Relaxation rate of a birth–death process with inflow

A count n = 0, 1, 2, … rises by one at rate b(n) = 12 (inflow) and falls by one at rate d(n) = n(n − 1) + 6 min(n, 1) (pairwise competition + service). Bound the generator's gap Δ, with no cut-off on n.

Bounds are rounded outwards (lower ones down, upper ones up), and the constant B in Hardy's inequality is rounded up. Percentages come from the printed bounds.

For any observable f, the differences f(n+1) − f(n) decay under a tridiagonal matrix whose row n is −d(n), a(n) = b(n) + d(n+1), −b(n+1). Constants drop out, so its lowest level is Δ. A positive trial vector with successive ratios v(n) gives Chen's Barta-type bound Δ ≥ inf κ(n), κ = a(n) − d(n)/v(n−1) − b(n+1)v(n).
With v = 1, κ = 2n for n ≥ 1, and runs 6, 2, 4, 6, 8, 10, …. Its least value is at n = 1, so Δ ≥ 2.

From π(n+1)/π(n) = b(n)/d(n+1), the equilibrium π runs 0.0811, 0.1623, 0.2434, 0.2434, 0.1623, 0.0749, 0.0250, 0.0062, …, with median 3. Hardy's inequality gives Δ ≥ 1/(4B), where B is the largest product of a tail's probability and the resistance Σ1/(πb) between it and the median. From the unrounded π, the largest on each side are 0.243 × 0.856 for n ≤ 1 and 0.270 × 0.342 for n ≥ 4. So Δ ≥ 1/(4 × 0.209) ≥ 1.19.

To force κ ≥ x, take p(n) = b(n+1)v(n) from the pivots p(n) = a(n) − x − b(n)d(n)/p(n−1):
n | b | d | a | p at x = 4.9, rounded down | at 5, up
0 | 12 | 0 | 18 | 13.1 | 13
1 | 12 | 6 | 20 | 9.6 | 9.47
2 | 12 | 8 | 24 | 9.1 | 8.87
3 | 12 | 12 | 30 | 9.27 | 8.77
4 | 12 | 18 | 38 | 9.79 | 8.38
5 | 12 | 26 | 48 | 11.2 | 5.77
6 | 12 | 36 | 60 | 16.5 | −19.8
7 | 12 | 48 | 74 | – | –
As p(6) ≥ b(7), continue with v = 1. Then κ(7 + j) − 4.9 ≥ 2j + 9.1 ≥ 0, so Δ ≥ 4.9. The pivot −19.8 shows that a finite block has a level at or below 5, so Δ ≤ 5.

The same two tests, with x optimized:
pivots kept | tail v | Δ ≥ | Δ ≤ | width over the best upper bound | seconds
2 | 1 | 3.15 | 10.5 | 149% | 0.03
3 | 1 | 3.58 | 7.42 | 78% | 0.02
5 | 1 | 4.72 | 5.34 | 13% | 0.03
6 | 1 | 4.886 | 5.06 | 3.5% | 0.03
8 | 1 | 4.9344 | 4.9409 | 0.13% | 0.03
9 | 1 | 4.93560 | 4.93648 | 0.018% | 0.03
11 | 1 | 4.93576 | 4.93578 | <0.001% | 0.03

So 4.93576 ≤ Δ ≤ 4.93578, a width of under 0.001% of the upper bound. Hardy reaches 24% of that bound, and v = 1 reaches 41%. The test function n has ⟨b⟩/Var n ≈ 12.0/2.29, about 1.06 times that bound (uncertified).